Size consistency of a 2-RDM bound: one O–O σ bond and one unpaired electron of the methylperoxyl radical with its O2–O3 bond stretched to 1.45 Å, far from the out-of-plane π electrons of the singlet [CH]N=C=N with its C1–N2 bond stretched to 2.80 Å

A. The methylperoxyl radical (CH₃O₂, SMILES CO[O], with its heavy atoms numbered from the left), with its O2–O3 bond stretched from 1.30 to 1.45 Å. We keep 3 electrons in 3 localized ROHF/cc-pVDZ orbitals of the doublet, and freeze the other 22. Filled in the mean field: 1 = σ(O2–O3). Half filled: 2 = p(O3). Empty: 3 = σ*(O2–O3).

B. The singlet C₂H₂N₂ (SMILES [CH]N=C=N, with its heavy atoms numbered from the left), with its C1–N2 bond stretched from 1.26 to 2.80 Å. Bond lengths in Å: N2–C3, C3–N4 1.22. We keep 4 electrons in 4 atom-centred combinations of RHF/6-31G orbitals, and freeze the other 24. They are 4 = p(C1), 5 = p(N2), 6 = p(C3), 7 = p(N4).

H = Σ h_pq E_pq + ½ Σ (pq|rs)(E_pq E_rs − δ_qr E_ps), where E_pq = a_p†a_q + b_p†b_q, and a and b annihilate up and down electrons. Our bounds are for this finite model, defined by these rounded integrals, with h_pq = h_qp, (pq|rs) = (qp|rs) = (rs|pq) and all others zero. All energies are in millihartree.
h11 = −2169, h22 = −1740, h33 = −1432, h44 = −622, h55 = −1334, h66 = −1375, h77 = −1376, h13 = 153, h45 = −7, h46 = 2, h56 = −163, h57 = 14, h67 = −164
(11|11) = 740, (11|22) = 573, (11|33) = 698, (22|22) = 780, (22|33) = 588, (33|33) = 708, (44|44) = 606, (44|55) = 184, (44|66) = 133, (44|77) = 102, (55|55) = 705, (55|66) = 360, (55|77) = 212, (66|66) = 653, (66|77) = 359, (77|77) = 701
(12|12) = 25, (13|13) = 226, (23|23) = 29, (56|56) = 5, (57|57) = 2, (67|67) = 5
(11|13) = 4, (22|13) = −168, (33|13) = 3, (44|45) = −6, (44|47) = 3, (44|67) = −1, (55|45) = −4, (55|46) = 1, (55|47) = −1, (55|56) = −10, (55|57) = 15, (55|67) = −10, (66|45) = −1, (66|46) = −1, (66|56) = −8, (66|57) = 3, (66|67) = −7, (77|46) = −1, (77|47) = 2, (77|56) = −10, (77|57) = 14, (77|67) = −9
(12|23) = −24, (56|57) = −1, (56|67) = −1, (57|67) = −1

A and B are so far apart that they don't interact, but we treat them as one system, with one electron removed, so N = 6. Does the error of a lower bound add over the two, and how cheaply can we bound the energy E of the lowest singlet to within 0.3, using no density matrix that covers a whole molecule? The variational 2-RDM (two-electron reduced density matrix) lower bound, or bootstrap, is a semidefinite program. Its unknowns are the one- and two-body moments (expectation values), and it minimizes ⟨H⟩ under conditions that the true state meets. The moments that it finds, the minimizer, need not be those of any state. They can be taken real, and averaged over spin rotations, the changes of orbitals' signs that leave H unchanged and a common phase of A's orbitals. We start with the sum rules ⟨N⟩ = 6, ⟨E_pq N⟩ = 6⟨E_pq⟩ and ⟨S²⟩ = 0, and with ⟨O†O⟩ ≥ 0 for every O that removes two electrons (the P condition), adds two (Q) or moves one (G). At each step we try further conditions, going on to larger ones, up to a limit, if none gains much. We shortlist them by their results, and from that list keep the cheapest that meets the target, or else the cheapest that gains at least three quarters as much as the best.

For orbital 1, say, α1 = a1†a1, β1 = b1†b1, α1′ = 1 − α1, n1 = E11, m1 = 2 − n1, q1 = n1 − 1, S1 is its spin, and z1 and s1 project on zero and single occupation. A configuration lists the number of electrons in each orbital. The upper bound comes from a trial state, here the lowest singlet eigenvector, at −7746.341. Its main configurations, with their weights rounded down, are 2100111 58.6%, 2100102 12.3%, 2100201 9.2%, 2100021 7.2%, 2100120 6.3%, 2100012 2.1%. Numbers are computed in floating point unless they are called proved. Proved bounds are rounded outwards. Unproved energies and gains can be off by 1 in their last digit, as we round them so that they add up. Working uses the printed numbers, an expectation value given without working uses the unrounded moments, and a 0 may be a small number rounded.

The best way to share the electrons is A with 3 electrons and spin ½, at −4252.964, and B with 3 electrons and spin ½, at −3493.377. On each alone, P, Q and G leave gaps of 0.489 and 1.562, which add up to 2.051. H has no terms that link A and B, so equally good minimizers can differ in the moments that do, and a difference or violation there may cost no energy.

Step 1. P, Q and G give −7749.629, which leaves a gap of 3.288. We show a few of the moments, rounded, in units of 10⁻⁴. We mostly pick ones that differ a lot from the trial state's, or that a test below depends on.
moment | meaning | trial state | minimizer
q7 | excess electrons in p(N4) of B | 692 | 770
s2 | p(O3) of A singly occupied | 10000 | 9850
s6 | p(C3) of B singly occupied | 6387 | 6530
z1 | σ(O2–O3) of A empty | 223 | 260
S1·S2 | spin correlation of σ(O2–O3) of A and p(O3) of A | −18 | −174
E31 | an electron from σ(O2–O3) of A to σ*(O2–O3) of A | −20 | −46
E75 | an electron from p(N2) of B to p(N4) of B | 395 | 292
Against the trial state, the minimizer changes the terms of H that move no electrons by +2.20. Among the others, it saves most on moving an electron from σ(O2–O3) of A to σ*(O2–O3) of A (−3.99).

From the trial state to the minimizer, A's mean number of electrons goes 3.0000 → 2.9829, its variance 0.0000 → 0.0029 and its squared spin 0.7500 → 0.7168. A's energy changes by +6.3154, and B's by −9.6038.

At each step we separately build a bound on each molecule's own energy, and may reserve a numbered test for one of them, even if other kinds of test promise more. To find the other numbered tests, we scan thousands of simple inequalities at the minimizer, and pick a few that it breaks, favouring short ones with a large estimated gain.

(1) W = S1·S2 − S1·S6 vanishes unless σ(O2–O3) of A has an unpaired electron. If only orbital 2 has one too, W ≥ −¾, and if only 6 has, W ≥ −¼. If both have, W is 0 in the quartet and ±½√3 in the doublets. So, rounding down, W ≥ −⅞ s1.
⟨⅞ s1 + S1·S2 − S1·S6⟩ = ⅞(22) + (−174) − 17 ≈ −172, which is impossible. The trial state gives 9.3.

(2) X = q5 + q6 + q7, the electrons in p(N2) of B, p(C3) of B and p(N4) of B less 3, takes integer values, so X² ≥ X.
⟨X⟩ = ⟨q5 + q6 + q7⟩ = 188 + (−794) + 770 = 164
⟨X²⟩ = ⟨3 − s5 − s6 − s7 + 2 q5q6 + 2 q5q7 + 2 q6q7⟩ = 30000 − 7959 − 6530 − 7723 + 2(−1645) + 2(−361) + 2(−1870) = 36
⟨½X(X − 1)⟩ = ½(36) − ½(164) = −64, which is impossible. The trial state gives 4.2.

(3) Let F be the part of H on molecule B.
Diagonalizing it for each number of electrons and spin that can occur there, and rounding down to eighths, shows that F is at least: (0, 0) 0, (1, ½) −1590.875, (2, 0) −2783.75, (2, 1) −2697, (3, ½) −3493.5, (3, 3/2) −3166.375, (4, 0) −3749.875, (4, 1) −3701.5, (4, 2) −3369, (5, ½) −3813.875, (5, 3/2) −3532.375, (6, 0) −3285.125, (6, 1) −3251.75, (7, ½) −2571.625, (8, 0) −1373.
With X = n4 + n5 + n6 + n7 − 3, it follows that F ≥ L = −3493.875 − 256 X. This is a subsystem constraint.
As plain numbers, the minimizer has ⟨F⟩ = −3502.98 and ⟨X⟩ = 0.0171, so ⟨F − L⟩ = −3502.98 + 3493.875 + 256(0.0171) ≈ −4.73, which is impossible. The trial state gives 0.5.

Erdahl's T1 condition is ⟨O†O + OO†⟩ ≥ 0 for any sum O of products of three annihilators. The three-body terms cancel. T2 is like T1, but for products of a creator followed by two annihilators. Braces limit O to some orbitals. Three sets in braces give the orbitals for each of O's three factors. We can ask that a few orbitals have a positive reduced density matrix, with only the electron numbers and spins that the other orbitals can complete. Its higher moments are new unknowns, shared with any other condition on those orbitals. A triangle inequality says that the probabilities of an occupation pattern on three spin orbitals and of its opposite have a nonnegative sum.
A condition's cost is its number of Lagrange multipliers: one for an equation or inequality, and r(r + 1)/2 for each spin block with r rows, which makes 3724 for P, Q and G. Its least eigenvalue is that of its matrix at the current minimizer, in the moments' units, with a row for each distinct product of operators. Its gain is the rise in the bound when we add it and solve again. A density matrix has a row for each allowed state. Higher moments are chosen to make the least eigenvalue as large as possible, even where kept conditions share them.
We usually include T1 or T2 on one whole molecule, drawn at random. To search for good orbitals for another condition, we estimate the gains of many choices, solve with up to three of the most promising, and list the best. Other candidates may just take the orbitals of a numbered test. In all we solve with 15 conditions, and list 11.
condition | cost | least eigenvalue | gain
(3) alone | 1 | – | 1.932
(2) alone | 1 | – | 0.427
(1) alone | 1 | – | 0.236
T1 on {7}{5,7}{6,7} | 11 | −51 | 1.679
(2) for every choice of orbitals | 35 | – | 0.427
density matrix of {1,2,6} | 105 | −6.6 | 0.388
density matrix of {5,6,7} | 105 | −5.1 | 2.544
density matrices of {1,2,6} and {5,6,7} | 210 | −6.6 | 2.563
T2 on {5,6,7}†{2}{5,6,7} | 216 | −78 | 1.328
all triangle inequalities | 728 | −105 | 0.909
T2 on {4,5,6,7} | 2380 | −75 | 2.001
We keep (3) alone, and the gap falls to 1.356.

Step 2.
moment | meaning | trial state | minimizer
s6 | p(C3) of B singly occupied | 6387 | 6631
m1n3 | holes in σ(O2–O3) of A times electrons in σ*(O2–O3) of A | 928 | 979
S1·S2 | spin correlation of σ(O2–O3) of A and p(O3) of A | −18 | 50
S2·S6 | spin correlation of p(O3) of A and p(C3) of B | 1227 | 1103
E31 | an electron from σ(O2–O3) of A to σ*(O2–O3) of A | −20 | −17

A's mean number of electrons goes 3.0000 → 2.9995, its variance 0.0000 → 0.0005 and its squared spin 0.7500 → 0.7614. A's energy changes by −0.732, and B's by −0.624.

(4) X = β2 + α3 − α1′ takes integer values, so X(X − 1) ≥ 0.
⟨½X(X − 1)⟩ = ⟨α1′ − α1′β2 − α1′α3 + β2α3⟩ = 247 − 134 − 244 + 117 = −14, which is impossible. The trial state gives 22.7.

(5) This tests the amplitude for moving an electron from σ(O2–O3) of A to σ*(O2–O3) of A with the T2 operators u = a2†a1a3, v = b2†a1b1 and w = b2†a3b3, writing (u,v) for ⟨u†v + vu†⟩.
(u,u) = ⟨α1α2′α3 + α1′α2α3′⟩ = ⟨α3 + α1′α2 − α1′α3 − α2α3⟩ = 247 + 100 − 244 − 116 = −13, which is already impossible
(v,v) = ⟨α1β1β2′ + α1′β1′β2⟩ = ⟨1 − α1′ − β1′ − β2 + α1′β1′ + α1′β2 + β1′β2⟩ = 10000 − 247 − 247 − 4998 + 237 + 134 + 100 = 4979
(w,w) = ⟨β2′α3β3 + β2α3′β3′⟩ = ⟨β2 − β2α3 − β2β3 + α3β3⟩ = 4998 − 117 − 116 + 247 = 5012
(u,v) = ⟨a3†b2†b1a2⟩ = 358
(u,w) = ⟨−a2†b3†b2a1⟩ = −358
(v,w) = ⟨a3†b3†b1a1⟩ = −1487
For O = 20u − v + w, (O,O) = 400(−13) + 4979 + 5012 − 40(358) + 40(−358) − 2(−1487) = −20875, which is impossible. The trial state gives 333.

(6) Let F be the part of H on molecule B.
Diagonalizing it for each number of electrons and spin that can occur there shows that F is at least: (0, 0) 0, (1, ½) −1590.875, (2, 0) −2783.75, (2, 1) −2697, (3, ½) −3493.5, (3, 3/2) −3166.375, (4, 0) −3749.875, (4, 1) −3701.5, (4, 2) −3369, (5, ½) −3813.875, (5, 3/2) −3532.375, (6, 0) −3285.125, (6, 1) −3251.75, (7, ½) −2571.625, (8, 0) −1373.
With X = n4 + n5 + n6 + n7 − 3 and T = S4 + S5 + S6 + S7, it follows that F ≥ L = −3575.25 − 554 X + 106 X² + 109 T².
As plain numbers, the minimizer has ⟨F⟩ = −3494, ⟨X⟩ = 0.0005, ⟨X²⟩ = 0.0005 and ⟨T²⟩ = 0.7614, so ⟨F − L⟩ = −3494 + 3575.25 + 554(0.0005) − 106(0.0005) − 109(0.7614) ≈ −1.52, which is impossible. The trial state gives 0.12.

T2′ extends T2 by letting each of its two squares add its own single annihilators, on any of the same orbitals, to O. The Brillouin conditions are ⟨[H, E_pq]⟩ = 0, which holds in any eigenstate.
We solve with 16 conditions, and list 12.
condition | cost | least eigenvalue | gain
(6) alone | 1 | – | 0.208
(5) with any coefficients | 6 | −52 | 0.584
T1 on {6}{5,7}{5,7} | 11 | −52 | 0.352
Brillouin conditions | 21 | – | 0.000
T2 on {1,3}†{2}{1,3} | 46 | −126 | 0.848
(5) for every choice of orbitals | 105 | – | 0.584
(4) for every choice of orbitals | 105 | – | 0.120
density matrices of {1,2,6} and {5,6,7} | 210 | −5.6 | 0.631
density matrices of {1,2,5}, {1,3,5} and {5,6,7} | 315 | −5.6 | 0.900
T2′ on {1,2,3} | 606 | −130 | 0.858
all triangle inequalities | 728 | −23 | 0.132
T2 on {4,5,6,7} | 2380 | −60 | 0.427
We keep T2 on {1,3}†{2}{1,3}, and the gap falls to 0.508.

Step 3.
moment | meaning | trial state | minimizer
S1·S6 | spin correlation of σ(O2–O3) of A and p(C3) of B | 3 | 40
S3·S6 | spin correlation of σ*(O2–O3) of A and p(C3) of B | 3 | 41
E75 | an electron from p(N2) of B to p(N4) of B | 395 | 379
E75q6 | an electron from p(N2) of B to p(N4) of B, times excess electrons in p(C3) of B | −1794 | −1689
E65E76 | electrons from p(N2) of B to p(C3) of B and from p(C3) of B to p(N4) of B | 3238 | 3580

A's mean number of electrons goes 3.0000 → 3.0000, its variance 0.0000 → 0.0000 and its squared spin 0.7500 → 0.7500. A's energy changes by −0.003, and B's by −0.505.

(7) This tests the amplitude for moving an electron from p(N2) of B to p(N4) of B with the T1 operators u = a6a7b7, v = a5b5a6 and w = a5b6a7.
(u,u) = ⟨α6α7β7 + α6′α7′β7′⟩ = ⟨1 − α6 − α7 − β7 + α6α7 + α6β7 + α7β7⟩ = 215
(v,v) = ⟨α5β5α6 + α5′β5′α6′⟩ = ⟨1 − α5 − β5 − α6 + α5β5 + α5α6 + β5α6⟩ = 218
(w,w) = ⟨α5β6α7 + α5′β6′α7′⟩ = ⟨1 − α5 − β6 − α7 + α5β6 + α5α7 + β6α7⟩ = 4109
(u,v) = ⟨a7†b7†b5a5⟩ = −207
(u,w) = ⟨−a6†b7†b6a5⟩ = −975
(v,w) = ⟨a7†b6†b5a6⟩ = 975
For O = 7u − 6v + 3w, (O,O) = 49(215) + 36(218) + 9(4109) − 84(−207) + 42(−975) − 36(975) = −3298, which is impossible. The trial state gives 314.

We solve with 12 conditions, and list 10.
condition | cost | least eigenvalue | gain
Brillouin conditions | 21 | – | 0.000
T1 on {5,6,7} | 37 | −38 | 0.357
T1 on {6}{5,7}{2,5,7} | 42 | −39 | 0.279
density matrix of {5,6,7} | 105 | −4.3 | 0.461
(7) for every choice of orbitals | 210 | – | 0.008
density matrices of {1,2,6} and {5,6,7} | 210 | −4.3 | 0.468
T1 on {4,5,6,7} | 220 | −38 | 0.486
density matrices of {1,2,5}, {1,3,5} and {5,6,7} | 315 | −4.3 | 0.468
all triangle inequalities | 728 | −16 | 0.010
T2 on {2,5,6,7}†{5,6,7}{5,6,7} | 744 | −47 | 0.276
The last addition has cut the gain of all triangle inequalities from 0.132 to 0.010. We keep T1 on {5,6,7}, and the gap falls to 0.151.

In place of our additions, the density matrices of {1,2,3} and {4,5,6,7} would treat each molecule exactly, cost 1007 and leave 0.000. Since H conserves A's number of electrons, we could also fix it with further sum rules, and take the least of the bounds for all possible numbers. For those nearest the trial state's, P, Q and G alone then give −7423.973 for 2, −7748.544 for 3 and −6909.416 for 4.

Our three additions cost 84, and meet the target. Leaving out each addition in turn would lose 0.000, 0.784 and 0.357. So (3), the costliest that the target can spare, could now be dropped, which would save 1 and leave a gap of 0.151. For comparison, P, Q and G would leave 0.004 with all of T1 at a cost of 6958, or 0.000 with all of T2′ at a cost of 74781.

For the conditions that we kept, the Lagrange multipliers write H as a constant plus terms with nonnegative expectation values (a sum-of-squares certificate, too long to print). Rounding them and the trial state, checking in exact arithmetic and rounding the result outwards proves −7746.493 ≤ E ≤ −7746.341.
Evaluating the certificate in the trial state shows where the remaining gap is, rounded so as to add up: 0.012 in P, 0.032 in Q, 0.059 in G, 0.007 in T2 on {1,3}†{2}{1,3} and 0.041 in T1 on {5,6,7}. The other condition has under 0.001.